A gap from dropping squares of the density: 4 electrons in 5 orbitals of vinylborane with its H4–C1–C2–B dihedral at 55°

Vinylborane (C₂H₅B, SMILES C=CB, with its heavy atoms numbered from the left), turned about its C1–C2 bond so that the dihedral H4–C1–C2–B is 55° (from 0°). Bond lengths in Å: C1–C2 1.33; B–H8 1.17. We keep 4 electrons in 5 delocalized RHF/6-31G* orbitals, named by their main parts, and freeze the other 18. Filled in the mean field: 1 = σ(B–H8), 2 = π(C1–C2). Empty: 3 = p(B) − π*(C1–C2), 4 = p(B) + π*(C1–C2), 5 = σ*(B–H8).
H = Σ h_pq E_pq + ½ Σ (pq|rs) (E_pq E_rs − δ_qr E_ps), where E_pq = a†_p↑ a_q↑ + a†_p↓ a_q↓. It is defined by these rounded integrals, in millihartree, with h_pq = h_qp and (pq|rs) = (qp|rs) = (rs|pq). Any others are small, and are set to zero.
h11 = −1620, h22 = −1223, h33 = −1077, h44 = −932, h55 = −783, h12 = 3, h13 = −2, h14 = −6, h15 = −6, h23 = −95, h24 = 46, h25 = 2, h34 = −77, h35 = −12, h45 = −4
(11|11) = 641, (11|22) = 213, (11|33) = 307, (11|44) = 284, (11|55) = 595, (22|22) = 424, (22|33) = 336, (22|44) = 394, (22|55) = 229, (33|33) = 369, (33|44) = 355, (33|55) = 322, (44|44) = 414, (44|55) = 299, (55|55) = 600
(12|12) = 2, (13|13) = 19, (14|14) = 13, (15|15) = 139, (23|23) = 76, (24|24) = 86, (25|25) = 3, (34|34) = 108, (35|35) = 18, (45|45) = 12
(11|12) = −7, (11|13) = −8, (11|14) = 6, (11|15) = −53, (11|23) = 64, (11|24) = 2, (11|25) = −2, (11|34) = 101, (11|35) = 12, (11|45) = 1, (22|12) = 4, (22|13) = 5, (22|14) = −2, (22|15) = 30, (22|23) = −27, (22|24) = −47, (22|25) = 4, (22|34) = −77, (22|35) = −4, (22|45) = 2, (33|12) = 1, (33|13) = 5, (33|14) = 4, (33|15) = 51, (33|23) = −4, (33|24) = 18, (33|34) = 6, (33|35) = −2, (33|45) = 4, (44|12) = 3, (44|13) = 5, (44|15) = 46, (44|23) = 12, (44|24) = −55, (44|25) = 2, (44|34) = −26, (44|35) = −2, (44|45) = 1, (55|12) = −7, (55|13) = −8, (55|14) = 4, (55|15) = −50, (55|23) = 65, (55|24) = 2, (55|25) = −4, (55|34) = 101, (55|35) = 9, (55|45) = −1
(12|13) = 6, (12|14) = 4, (12|15) = 2, (12|24) = −3, (12|25) = 2, (12|34) = −2, (12|35) = 5, (12|45) = 4, (13|14) = 15, (13|15) = 7, (13|23) = 1, (13|24) = −1, (13|25) = 5, (13|34) = 1, (13|35) = 15, (13|45) = 13, (14|15) = 2, (14|23) = 2, (14|24) = 2, (14|25) = 4, (14|34) = 5, (14|35) = 13, (14|45) = 11, (15|23) = 13, (15|24) = 2, (15|25) = −4, (15|34) = 22, (15|35) = −6, (23|24) = −44, (23|25) = −4, (23|34) = 69, (23|35) = 5, (23|45) = −2, (24|34) = 6, (24|35) = −3, (24|45) = 2, (25|34) = −6, (25|35) = 5, (25|45) = 4, (34|35) = 5, (34|45) = −1, (35|45) = 14

The aim is a proved window on the lowest singlet level, with a gap that comes from an operator below H whose levels can be written down. The exact low levels and their states were computed first, by diagonalization. No proof relies on them, but they were used to pose the problem, and help to choose where to start, which bounds to try or keep and when to stop. A ket such as |2ud00⟩ is the normalized, spin-adapted configuration with those occupations n1, n2, …, where u and d are single electrons that raise and lower the running spin by ½ (Condon–Shortley phases, creators in orbital order). Numbers are shown rounded, so 0.00 need not be exactly zero, and bounds are rounded outwards. Any number whose inputs aren't all shown comes from unrounded values, and a list of the lowest or largest may stop within a tie.

Setting up
E₁ ≤ E₂ ≤ … are the levels of H on the 50 singlet configurations of 4 electrons.
Measure energies from ⟨22000|H|22000⟩ = 2h11 + 2h22 + (11|11) + (22|22) + 4(11|22) − 2(12|12) = −2·1620 − 2·1223 + 641 + 424 + 4·213 − 2·2 = −3773. The mean field of |22000⟩, F_pq = h_pq + Σ_r n_r [(pq|rr) − ½(pr|rq)], has F11 = −555, F22 = −375, F33 = 114, F44 = 325 and F55 = 723, with the rest at most 1 in size.
The lowest diagonal energies:
  |22000⟩ at 0
  ⟨2ud00|H|2ud00⟩ = F33 − F22 − (22|33) + 2(23|23) = 114 + 375 − 336 + 2·76 = 305
  ⟨u2d00|H|u2d00⟩ = F33 − F11 − (11|33) + 2(13|13) = 114 + 555 − 307 + 2·19 = 400
  ⟨2u0d0|H|2u0d0⟩ = F44 − F22 − (22|44) + 2(24|24) = 325 + 375 − 394 + 2·86 = 478
  |ud200⟩ at 551

A trial state for E₁
Let ψ be the normalized lowest state in a trial space of selected configurations, with the mean μ (an upper bound), the residual r = (H − μ)ψ and the variance σ² = |r|². Select |22000⟩. Then μ = 0.0 and σ² = 38100. Adding a configuration f, with residual r and Δ = H_ff − μ, should lower μ by the second-order gain √(Δ²/4 + r²) − Δ/2 ≈ r²/Δ. Each addition cancels its share of σ², but brings new residuals.
Candidates to add:
  |20200⟩: r = 76, Δ = 579, gain 9.8, share 15%
  |20ud0⟩: r = −62, Δ = 778, gain 4.9, share 10%
  |20020⟩: r = 86, Δ = 834, gain 8.8, share 19%
  |02002⟩ (σ² → σ*²): r = 139, Δ = 1695, gain 11, share 51%
Add |20200⟩, |20ud0⟩ and |02002⟩, the best three of these for μ. Then μ = −29.65 and σ² = 9350. Choosing by gain gives μ = −27.0, σ² = 10500. If the first level is E and the second is at least β > μ, then ⟨(H − E)(H − β)⟩ ≥ 0 gives Temple's bound E ≥ μ − σ²/(β − μ), whose last term is the loss.

Dropping every square
For any occupations ν, put ρ_pp = n_p − ν_p and, for p < q, ρ_pq = E_pq + E_qp. With a and b running over these pairs, H = c + Σ u_a ρ_a + W, where W = ½ Σ (a|b) ρ_a ρ_b and u_pq = h_pq + Σ_r [ν_r (pq|rr) − ½(pr|rq)]. Any part of W with a positive definite matrix is a sum of squares and can be dropped, as in Onsager's argument.
Take ν from |22000⟩, so that u_pq = F_pq + ½ Σ_r (ν_r − 1)(pr|rq):
  u11 = −555 + ½(641 + 2 − 19 − 13 − 139) = −319
  u22 = −375 + ½(2 + 424 − 76 − 86 − 3) = −244.5
  u33 = 114 + ½(19 + 76 − 369 − 108 − 18) = −86
  u44 = 325 + ½(13 + 86 − 108 − 414 − 12) = 107.5
  u55 = 723 + ½(139 + 3 − 18 − 12 − 600) = 479
  u24 = −1 + ½(4 − 47 − 69 + 55 − 4) = −31.5
  u12 = −1, u13 = −6, u15 = −14.5, u23 = −14, u25 = 1.5, u34 = −11.5, u35 = −0.5, u45 = −1.5
There W has the mean ½ Σ (pq|pq)⟨ρ_pq²⟩ = 19 + 13 + 139 + 76 + 86 + 3 = 336, so c = −336. The rounded matrix (a|b) is positive definite, by an exact check, once 1.5 is added to each (pq|pq) with p < q. As ρ_pq² ≤ 4, this shows that W ≥ −½·1.5·4·10 = −30. That leaves the one-electron operator 761 + Σ u_pq E_pq. Rotating the orbitals to diagonalize u turns its diagonal into −319.4, −248.6, −85.0, 110.8 and 479.3. The lowest fillings in this sector:
  22000, one singlet: 761 − 2·319.44 − 2·248.65 = −375.2
  21100, one singlet: −375.18 + 248.65 − 85.0 = −211.5
  12100, one singlet: −375.18 + 319.44 − 85.0 = −140.7
So E₁ ≥ −376 and E₂ ≥ −212. With β = −212, which isn't above μ, there's no bound yet.

Keeping squares within bonds
To keep more, split the orbitals into pieces, and keep back from W some squares within single pieces. Borrow ½ε ρ_pq² for each pair across pieces, with ε the least whole number that makes the rest positive definite given Σ ρ_pp = 0. For such a pair u ρ_pq − ½ε ρ_pq² ≥ −(|u| + ε) m, where m can be n_p + n_q, 2 or 4 − n_p − n_q, and we take these for ν_p + ν_q below, at and above 2. What remains is a sum of independent pieces, whose levels add.
The pieces are (1,5), (2,4) and orbital 3. With nothing kept, ε = 3 and level 2 is β = −270, with one electron in (2,4) and one electron in orbital 3. Each round scans a grid of multiples for each square, and a grid of changes to all of them at once. Each row is the best of one scan.
Changing these multiples of squares, with any others as they were (a negative one is borrowed):
  30ρ15²: ε = 3, β = −212
  −50(ρ11 + ρ55)²: ε = 3, β = −270
  −10(ρ22 + ρ44)²: ε = 1, β = −258
  −10ρ33²: ε = 1, β = −258
  5ρ15², 5ρ24², −25(ρ11 + ρ55)², −25(ρ22 + ρ44)² and −25ρ33²: ε = 1, β = −293
Keep 30ρ15². Level 2 then has one electron in (2,4) and one electron in orbital 3.
Changing these multiples of squares:
  25ρ15²: ε = 3, β = −222
  −25(ρ11 + ρ55)²: ε = 3, β = −212
  −10(ρ22 + ρ44)²: ε = 1, β = −200
  −10ρ33²: ε = 1, β = −200
  35ρ15², 5ρ24², −25(ρ11 + ρ55)², −25(ρ22 + ρ44)² and −25ρ33²: ε = 1, β = −236
Keep −10(ρ22 + ρ44)². Level 2 then has one electron in (2,4) and one electron in orbital 3. Another round finds nothing worth keeping.
Keeping 30ρ15² − 10(ρ22 + ρ44)², an exact check allows ε = 1. The pairs across pieces take c to −387 and the u_pp to −317, −242.5, −100, 92.5 and 475. Each piece's levels, for 0, 1, 2, … electrons:
  (1,5): 634; 347, 1139; singlets 57, 912, 1647 and triplet 792; 505, 1297; 950
  (2,4): 445; 230, 570; singlets −6, 335, 676 and triplet 335; 80, 420; 145
  orbital 3: 0; −100; −200
The lowest sums that can be a singlet:
  nothing excited: −387 + 57.3 − 5.9 + 0 = −335.6
  one electron in (2,4) and one electron in orbital 3: −387 + 57.28 + 229.56 − 100 = −200.2
  one electron in (1,5) and one electron in orbital 3: −387 + 346.73 − 5.87 − 100 = −146.1
So E₁ ≥ −336 and E₂ ≥ −201. With β = −201, which isn't above μ, there's no bound yet.

Keeping the Coulomb terms
For a diagonal bound, keep back C = ½κ Σ (pp|qq) ρ_pp ρ_qq − ½η Σ ρ_pp² from W, and borrow ½ε ρ_pq² for each p < q, with ε large enough that the rest is positive definite given Σ ρ_pp = 0. Since ρ_pq is at most m = 2 − |n_p + n_q − 2| in size, H is at least the diagonal B = c + Σ u_pp ρ_pp + C − Σ |u_pq| m − ½ε Σ m². Scan 21 pairs of κ and η. With β for level 2 of B, these rows have the best pair and some others:
  κ = 0 and η = 0: ε = 1.5, β = −300
  κ = 0.5 and η = 0: ε = 92.5, β = −1106.5
  κ = 0.8 and η = 0: ε = 386.5, β = −5171
  κ = 1 and η = 5: ε = 8339, β = −116482
  κ = 1 and η = 10: ε = 4107.5, β = −57251
  κ = 1 and η = 20: ε = 1992, β = −27654
  κ = 1 and η = 40: ε = 934.5, β = −12889
With κ = 0 and η = 0, an exact check allows ε = 1.5, and B is lowest in this sector for these occupations:
  22000, one singlet: −336 + 0 + 0 − 135 − 18 = −489
  21100, one singlet: −336 + 158.5 + 0 − 109 − 13.5 = −300
  12100, one singlet: −336 + 233 + 0 − 119.5 − 13.5 = −236
So E₁ ≥ −489 and E₂ ≥ −300. With β = −300, which isn't above μ, there's no bound yet.

Giving the squares back to the lowest configurations
On |22000⟩, |2ud00⟩, |u2d00⟩, |2u0d0⟩, |20200⟩, |ud200⟩ and |u20d0⟩, B is −489, −300, −236, −131, −120, −51.5 and −20, whereas H_ff is 0, 305, 400, 478, 579, 551 and 622. On the rest, B ≥ 7. Of six such sets of lowest configurations that were tried, this one best combines a wide gap with a small matrix.
Let i and j run over a model space, and on the span of the other configurations let H be at least a diagonal matrix with entries b_f > e. Completing the square in their amplitudes folds them into the effective Hamiltonian M_ij = H_ij − Σ_f H_if H_fj/(b_f − e) (Löwdin's partitioning). As H − e has no more negative eigenvalues than M − e, and M falls as e rises, level k is at least the lesser of e and M's k-th eigenvalue.
Fold into |22000⟩, |2ud00⟩, |u2d00⟩, |2u0d0⟩, |20200⟩, |ud200⟩ and |u20d0⟩, with b_f = B_f and e = −5. This e is a round value near the best one, which was found numerically. The largest terms:
  |20ud0⟩: couplings −62, 133, 3, 45, 164, −3, 0; H_ff = 778, b_f − e = 58.5
  |20020⟩: couplings 86, 8.5, 0, −13, 108, 0, 4.2; H_ff = 834, b_f − e = 223
  |uudd0⟩: couplings 5.2, 1.2, 61, 6.1, 3.5, −72, −64; H_ff = 797, b_f − e = 87
  |udud0⟩: couplings −1, −6.4, −57, −3.5, −6, −46, 37; H_ff = 823, b_f − e = 87
  |ud020⟩: couplings −2.8, −5, −6, −4, 0, 108, 62; H_ff = 952, b_f − e = 338.5
  |u02d0⟩: couplings 0, 5, 44, −1, 9.9, 19, 76; H_ff = 930, b_f − e = 304
  |02200⟩: couplings 19, −8.5, 18, 0, 2, 11, 1.4; H_ff = 1158, b_f − e = 13
Then:
  M11 = 0 − 62²/58.5 − 86²/223 − 19²/13 − … = −148
  M22 = 305 − 133²/58.5 − 139²/1298 − 8.5²/13 − … = −24
  M33 = 400 − 61²/87 − 57²/87 − 18²/13 − … = 245
  M44 = 478 − 45²/58.5 − 139²/1481 − 25²/485 − … = 425
  M25 = 33 − 133·164/58.5 − 8.5·108/223 + 8.5·2/13 + … = −346
M's lower triangle:
  |22000⟩: −148
  |2ud00⟩: 150, −24
  |u2d00⟩: −29, 0.3, 245
  |2u0d0⟩: 50, −114, −8, 425
  |20200⟩: 205, −345.5, −18, −24, 46
  |ud200⟩: −16, 14, 80, 6, 3, 401
  |u20d0⟩: −3, 10, −34, 9, 1, −126, 506
Its lowest eigenvalues are −522, 13, 212, 318 and 352. So E₂ ≥ −5. With β = −5, E₁ ≥ −29.65 − 9350/24.65 = −409.

Improving the trial state for E₁
Candidates to add:
  |20020⟩: r = 0.980·86 − 0.151·108 + 0.106·119 = 80.6, Δ = 864, gain 7.45, share 69%
  |udu0d⟩: r = −0.980·18 + 0.15·3 + 0.11·4.2 + 0.079·3 = −16.5, Δ = 1003, gain 0.27, share 3%
  |02200⟩: r = 0.980·19 − 0.079·18 − 0.15·2 = 17, Δ = 1188, gain 0.24, share 3%
  |02ud0⟩: r = 0.980·21.2 − 0.079·20 + 0.11·2 = 19.4, Δ = 1533, gain 0.25, share 4%
  |00202⟩: r = −0.15·139 − 0.079·76 = −27, Δ = 2304, gain 0.32, share 8%
  |00ud2⟩: r = 0.10613·139 + 0.079·62.2 = 19.67, Δ = 2503, gain 0.15, share 4%
Add all but |02200⟩ and |02ud0⟩, the best four of these for the window. Then μ = −38.1 and σ² = 1740. So E₁ ≥ −38.1 − 1740/33.1 = −91. Choosing by share gives μ = −38.1, σ² = 1940, E₁ ≥ −97. From here, aim for a window of at most 2 on E₁.
The largest |r| are 20 on |00022⟩, 19 on |02ud0⟩ and 17 on |02200⟩. Totals above each cut:
  above 10: five configurations, gain 0.80, share 75%
  above 5: 12 configurations, gain 1.4, share 95%
  above 2: 17 configurations, gain 1.4, share 98%
  above 1: 32 configurations, gain 1.4, share 99.9%
This step's goal is to bring the window on E₁ below 1.8. Of the cuts on |r| that were tried (10, 5, 3 and 2), take the highest that meets the goal. Add all above 3, and then any whose new residuals are above it, which takes the trial space from eight to 27 configurations. Then μ = −39.78 and σ² = 55.8. So E₁ ≥ −39.78 − 55.8/34.8 = −41.39.

Result
So E₁ lies in [−41.39, −39.78], a window of 1.61. Diagonalization gives E₁ = −39.825 and E₂ = 253 (computed).
Temple's loss with each β, for the states with σ² = 9350 and 55.8:
  no squares kept, β = −212: no bound
  squares within bonds, β = −201: no bound
  Coulomb terms, β = −300: no bound
  folding, β = −5: 380 and 1.6
  the exact E₂, β = 253: 33 and 0.19

A second case: one C–C π bond and one C–H σ bond of vinylborane with the three bonds at C1 each 8° out of plane

Vinylborane (C₂H₅B, SMILES C=CB, with its heavy atoms numbered from the left), with the three bonds at C1 each 8° out of plane. Bond lengths in Å: C1–C2 1.34; C1–H5 1.08. We keep 4 electrons in 4 localized RHF/def2-SVP orbitals, and freeze the other 18. Filled in the mean field: 1 = σ(C1–H5), 2 = π(C1–C2). Empty: 3 = π*(C1–C2), 4 = σ*(C1–H5).
Now H has these integrals:
h11 = −2081, h22 = −1503, h33 = −1294, h44 = −1183, h12 = −13, h13 = −11, h14 = −132, h23 = −182, h24 = 5, h34 = 26
(11|11) = 705, (11|22) = 350, (11|33) = 402, (11|44) = 643, (22|22) = 425, (22|33) = 450, (22|44) = 351, (33|33) = 508, (33|44) = 403, (44|44) = 642
(12|12) = 15, (13|13) = 25, (14|14) = 153, (23|23) = 129, (24|24) = 11, (34|34) = 19
(11|12) = 5, (11|13) = 8, (11|14) = 7, (11|23) = 105, (11|24) = −8, (11|34) = 1, (22|12) = −1, (22|14) = 67, (22|23) = −10, (22|24) = 5, (22|34) = 2, (33|12) = −2, (33|13) = −1, (33|14) = 89, (33|23) = 2, (33|24) = 4, (33|34) = 2, (44|12) = 5, (44|13) = 7, (44|23) = 103, (44|24) = −6, (44|34) = 2
(12|13) = 19, (12|14) = −7, (12|23) = −3, (12|24) = 10, (12|34) = 14, (13|14) = −4, (13|23) = −3, (13|24) = 13, (13|34) = 19, (14|23) = 35, (14|24) = 4, (14|34) = 3, (23|24) = −3, (24|34) = 13

The aim is a proved window on the lowest singlet level, with a gap that comes from an operator below H whose levels can be written down. Again the exact levels and states were used to pose the problem, and help to choose where to start, which bounds to try or keep and when to stop.

Setting up
E₁ ≤ E₂ ≤ … are the levels of H on the 20 singlet configurations of 4 electrons.
Measure energies from ⟨2200|H|2200⟩ = 2h11 + 2h22 + (11|11) + (22|22) + 4(11|22) − 2(12|12) = −2·2081 − 2·1503 + 705 + 425 + 4·350 − 2·15 = −4668. The mean field of |2200⟩ has F11 = −691, F22 = −393, F33 = 256, F44 = 641, F12 = −9 and F34 = 39, with the rest at most 1 in size.
The lowest diagonal energies:
  |2200⟩ at 0
  ⟨2ud0|H|2ud0⟩ = F33 − F22 − (22|33) + 2(23|23) = 256 + 393 − 450 + 2·129 = 457 (π → π*)
  ⟨u2d0|H|u2d0⟩ = F33 − F11 − (11|33) + 2(13|13) = 256 + 691 − 402 + 2·25 = 595 (σ → π*)
  ⟨2020|H|2020⟩ = 2F33 − 2F22 + (22|22) + (33|33) − 4(22|33) + 2(23|23) = 2·256 + 2·393 + 425 + 508 − 4·450 + 2·129 = 689 (π² → π*²)

A trial state for E₁
Select |2200⟩. Then μ = 0.0 and σ² = 44700.
Candidates to add:
  |2020⟩: r = 129, Δ = 689, gain 23, share 37%
  |uudd⟩: r = 38, Δ = 1331, gain 1.1, share 3%
  |udud⟩: r = −48, Δ = 1081, gain 2.1, share 5%
  |0202⟩ (σ² → σ*²): r = 153, Δ = 1745, gain 13, share 52%
Add |2020⟩ and |0202⟩, the best two of these for μ. Then μ = −36.09 and σ² = 4790.

Dropping every square
Take ν from |2200⟩, so that u_pq = F_pq + ½ Σ_r (ν_r − 1)(pr|rq):
  u11 = −691 + ½(705 + 15 − 25 − 153) = −420
  u22 = −393 + ½(15 + 425 − 129 − 11) = −243
  u33 = 256 + ½(25 + 129 − 508 − 19) = 69.5
  u44 = 641 + ½(153 + 11 − 19 − 642) = 392.5
  u12 = −7.5, u13 = 1.5, u14 = −2, u23 = −4, u24 = 3, u34 = 33.5
There W has the mean ½ Σ (pq|pq)⟨ρ_pq²⟩ = 25 + 153 + 129 + 11 = 318, so c = −318. The matrix (a|b) is positive definite, by an exact check, so W ≥ 0. That leaves the one-electron operator 1008 + Σ u_pq E_pq. Rotating the orbitals to diagonalize u turns its diagonal into −420.3, −242.8, 66.1 and 396.0. The lowest fillings in this sector:
  2200, one singlet: 1008 − 2·420.3 − 2·242.8 = −318.2
  2110, one singlet: −318.2 + 242.8 + 66.1 = −9.3
  1210, one singlet: −318.16 + 420.3 + 66.13 = 168.3
So E₁ ≥ −319 and E₂ ≥ −10. With β = −10, E₁ ≥ −36.09 − 4790/26.1 = −220.

Keeping squares within bonds
The pieces are (1,4) and (2,3). With nothing kept, ε = 0 and level 2 is β = −56, with the second singlet of (2,3).
Changing these multiples of squares:
  40ρ14²: ε = 1, β = 14
  30ρ23²: ε = 0, β = 64
  −100(ρ11 + ρ44)²: ε = 0, β = −56
  25ρ14², 25ρ23² and −50(ρ11 + ρ44)²: ε = 0, β = 93
Keep 25ρ14², 25ρ23² and −50(ρ11 + ρ44)². Level 2 then has the second singlet of (2,3).
Changing these multiples of squares:
  35ρ14²: ε = 1, β = 105
  30ρ23²: ε = 1, β = 107
  −75(ρ11 + ρ44)²: ε = 0, β = 93
  30ρ14² and 30ρ23²: ε = 1, β = 116
Keep 30ρ14² and 30ρ23². Level 2 then has the second singlet of (2,3). Another round finds nothing worth keeping.
Keeping 30ρ14² + 30ρ23² − 50(ρ11 + ρ44)², an exact check allows ε = 1. The pairs across pieces take c to −331 and the u_pp to −411.5, −234.5, 35 and 358. Each piece's levels, for 0, 1, 2, … electrons:
  (1,4): 623; 391, 1161; singlets 58, 889, 1601 and triplet 769.5; 338, 1108; 516
  (2,3): 469; 264, 534; singlets 53, 389, 606 and triplet 269.5; 65, 335; 70
The lowest sums that can be a singlet:
  nothing excited: −331 + 57.655 + 53.327 = −220.02
  the second singlet of (2,3): −331 + 58 + 389 = 116.0
  one electron in (1,4) and three electrons in (2,3): −331 + 391.5 + 64.9 = 125.4
So E₁ ≥ −221 and E₂ ≥ 116. With β = 116, E₁ ≥ −36.09 − 4790/152.1 = −67.6.

Keeping the Coulomb terms
Scan 21 pairs of κ and η. With β for level 2 of B, these rows have the best pair and some others:
  κ = 0 and η = 0: ε = 0, β = −63
  κ = 0.5 and η = 0: ε = 6, β = −91
  κ = 0.8 and η = 0: ε = 165, β = −1238
  κ = 1 and η = 5: ε = 3388.5, β = −39921
  κ = 1 and η = 10: ε = 1642.5, β = −18979
  κ = 1 and η = 20: ε = 769.5, β = −8523
  κ = 1 and η = 40: ε = 333, β = −3325
With κ = 0 and η = 0, an exact check allows ε = 0, and B is lowest in this sector for these occupations:
  2200, one singlet: −318 + 0 + 0 − 21 + 0 = −339
  2110, one singlet: −318 + 312.5 + 0 − 57.5 + 0 = −63
  1210, one singlet: −318 + 489.5 + 0 − 56 + 0 = 115.5
So E₁ ≥ −339 and E₂ ≥ −63. With β = −63, which isn't above μ, there's no bound yet.

Giving the squares back to the lowest configurations
On |2200⟩, |2ud0⟩, |u2d0⟩, |2020⟩ and |2u0d⟩, B is −339, −63, 115.5, 213 and 261.5, whereas H_ff is 0, 457, 595, 689 and 705. On the rest, B ≥ 391. Of six such sets of lowest configurations that were tried, this one best combines a wide gap with a small matrix.
Fold into |2200⟩, |2ud0⟩, |u2d0⟩, |2020⟩ and |2u0d⟩, with b_f = B_f and e = 320. This e is a round value near the best one, which was found numerically. The largest terms:
  |20ud⟩: couplings −4.2, 0, −10, 48, 125; H_ff = 1068, b_f − e = 217.5
  |u20d⟩: couplings −1.4, 56, 30, 0, 12; H_ff = 995, b_f − e = 117
  |ud20⟩: couplings 4.2, −2, 123, −13, −19; H_ff = 919, b_f − e = 71.5
  |02ud⟩: couplings −5.7, 7, 100, 0, −19; H_ff = 1494, b_f − e = 571.5
  |0202⟩: couplings 153, 0, 4.2, 0, 9.9; H_ff = 1745, b_f − e = 893
  |0ud2⟩: couplings 0, 153, −4, 0, 4; H_ff = 2204, b_f − e = 1242
Then:
  M11 = 0 − 153²/893 − 48²/384 − 38²/384 − … = −39
  M22 = 457 − 56²/117 − 153²/1242 − 57²/742 − … = 402
  M33 = 595 − 123²/71.5 − 100²/571.5 − 30²/117 − … = 356
  M44 = 689 − 153²/1591 − 48²/217.5 − 61²/384 − … = 647
  M35 = 12 + 123·19/71.5 + 10·125/217.5 + 100·19/571.5 + … = 52
M's lower triangle:
  |2200⟩: −39
  |2ud0⟩: −2, 401.5
  |u2d0⟩: −7, −9, 356
  |2020⟩: 122, 10, 30, 647
  |2u0d⟩: 3, 24, 52, −30, 616
Its eigenvalues are −61, 340, 402, 619 and 681. So E₂ ≥ 320. With β = 320, E₁ ≥ −36.09 − 4790/356 = −49.6.

Improving the trial state for E₁
Candidates to add:
  |uudd⟩ (σ π → π* σ*): r = 0.981·38.1 − 0.175·60.6 − 0.084·60.6 = 21.7, Δ = 1367, gain 0.34, share 10%
  |udud⟩: r = −0.981·48 + 0.17·7 + 0.084·7 = −45.3, Δ = 1117, gain 1.8, share 43%
  |0220⟩ (σ² → π*²): r = 0.981·25 − 0.175·15 − 0.084·19 = 20.3, Δ = 1585, gain 0.26, share 9%
  |0022⟩ (σ² π² → π*² σ*²): r = −0.175·153 − 0.084·129 = −37.6, Δ = 2474, gain 0.57, share 29.5%
Add |udud⟩, |0220⟩ and |0022⟩, the best three of these for the window. Then μ = −38.84 and σ² = 713. So E₁ ≥ −38.839 − 713/359 = −40.83. Choosing by gain gives μ = −38.70, σ² = 963, E₁ ≥ −41.39. From here, aim for a window of at most 1 on E₁.
The largest |r| are 14 on |uudd⟩, 13 on |20ud⟩ and 11 on |02ud⟩. Totals above each cut:
  above 10: three configurations, gain 0.36, share 66%
  above 5: six configurations, gain 0.52, share 95%
  above 2: eight configurations, gain 0.56, share 99%
This step's goal is to bring the window on E₁ below 0.92. Of the cuts on |r| that were tried (10 and 5), take the highest that meets the goal. Add all above 10, which takes the trial space from six to nine configurations. Then μ = −39.21 and σ² = 260. So E₁ ≥ −39.205 − 260/359 = −39.93.

Result
So E₁ lies in [−39.93, −39.2], a window of 0.73. Diagonalization gives E₁ = −39.430 and E₂ = 431 (computed).
Temple's loss with each β, for the states with σ² = 4790 and 260:
  no squares kept, β = −10: 180 and 8.9
  squares within bonds, β = 116: 31 and 1.7
  Coulomb terms, β = −63: no bound
  folding, β = 320: 13 and 0.72
  the exact E₂, β = 431: 10 and 0.55